Frustrating spins 5/2 on a square bipyramid

All 6 sites have spin s = 5/2. H = Σ J Sᵢ·Sⱼ over 12 bonds:
J = 2 on 1–4, 3–5, 3–6, 4–5, 4–6
J = 1 on 2–3
J = x on 1–2, 1–5, 1–6, 2–5, 2–6, 3–4
As x rises from 0, bound the first point x* at which the ground state's total spin changes.

Bounds are rounded outwards (lower ones down, upper ones up), and the intercepts and slopes of the states' lines are rounded up. Percentages come from the printed bounds.

Write H = A + xB. For x ≤ 0, Lieb–Mattis applies to the sublattices {1,2,5,6} and {3,4}, of spins 4×5/2 = 10 and 2×5/2 = 5, so S = 5. Let E be the lowest energy with S = 5, and F that of the other 15 sectors. Certified diagonalization (0.6 s) gives, at x = 0:
S | multiplets | energy ≥ | slope ⟨B⟩ ≤
1 | 315 | −67.994 | 1.656
2 | 475 | −70.217 | 8.209
3 | 575 | −72.588 | 16.171
4 | 609 | −75.013 | 25.444
5 | 581 | −77.444 | 35.976
6 | 505 | −70.151 | 35.263
7 | 405 | −61.468 | 34.583
8 | 300 | −51.299 | 34.046
The 8 sectors left out have energy ≥ −66.179.

Split B into solvable pieces, with S(…) summing spins:
  0.5 S(1,2)·S(5,6) ≥ −0.5×5×(5 + 1) = −15
  0.25 S(1,2,5)² ≥ 0.25×(1/2)×(3/2) = 0.1875; likewise S(1,2,6)²
  S₃·S₄ ≥ −(5/2)×(5/2 + 1) = −8.75
Pairs in several pieces get their full J: 2×0.5 = 1 on 1–2, 1–5, 2–5 (and pairs equivalent by symmetry). Subtract the squares' s(s+1) terms, 1.5×8.75 = 13.125. So B ≥ −15 + 2×0.1875 − 8.75 − 13.125 = −36.5. By Weyl, F ≥ −75.013 − 36.5x while E's state at x = 0 gives E ≤ −77.443 + 35.976x, so x* ≥ 2.43/72.476 ≥ 0.0335.

E and F are concave, so they lie above their chords and below their states' lines ⟨A⟩ + x⟨B⟩. The spin holds while one of E's lines is under F's chords, and has changed once one of F's lines is under E's chords. A coarse scan first finds the spin changed at x = 0.5, so start there.
x = 0.5: E ≥ −60.083 with line −76.211 + 32.259x, and F ≥ −68.02 (S = 0) with line −65.868 − 4.301x.
  −77.443 + 35.976x minus F's chord is −2.43 at 0 and 8.565 at 0.5, so x* ≥ 0.5×2.43/10.995 ≥ 0.11.
  S = 4's line from x = 0, −75.012 + 25.444x, minus E's chord is 2.432 at 0 and −2.207 at 0.5, so x* ≤ 0.5×2.432/4.639 ≤ 0.27.
x = 0.2: E ≥ −70.314 with line −77.363 + 35.252x, and F ≥ −70.006 (S = 4) with line −74.914 + 24.543x.
  [0, 0.2] is safe: at worst, at 0.2, −70.312 < −70.006.
  −77.363 + 35.252x minus F's chord is −0.3066 at 0.2 and 8.283 at 0.5, so x* ≥ 0.2 + 0.3×0.3066/8.5896 ≥ 0.210.
  −74.914 + 24.543x minus E's chord is 0.3086 at 0.2 and −2.5595 at 0.5, so x* ≤ 0.2 + 0.3×0.3086/2.8681 ≤ 0.233.
x = 0.24: E ≥ −68.9075 with line −77.3174 + 35.0413x, and F ≥ −69.029 (S = 4) with line −74.8583 + 24.2892x.
  −77.3174 + 35.0413x minus F's chord is −0.30314 at 0.2 and 0.121512 at 0.24, so x* ≥ 0.2 + 0.04×0.30314/0.424652 ≥ 0.2285.
  −74.8583 + 24.2892x minus E's chord is 0.31354 at 0.2 and −0.121392 at 0.24, so x* ≤ 0.2 + 0.04×0.31354/0.434932 ≤ 0.2289.

So 0.2285 ≤ x* ≤ 0.2289. The width is 0.18% of the lower end, and Weyl's bound reached 15% of that end. To first order in x, S = 4 would cross at (−75.013 + 77.444)/(35.976 − 25.444) ≈ 0.231. Classical spins start to cant near 0.230. Further diagonalization finds a ground state with S = 4 at x = 0.23; S = 0 at x = 0.5, 1, 1.5, 2, 3, 5 and 10.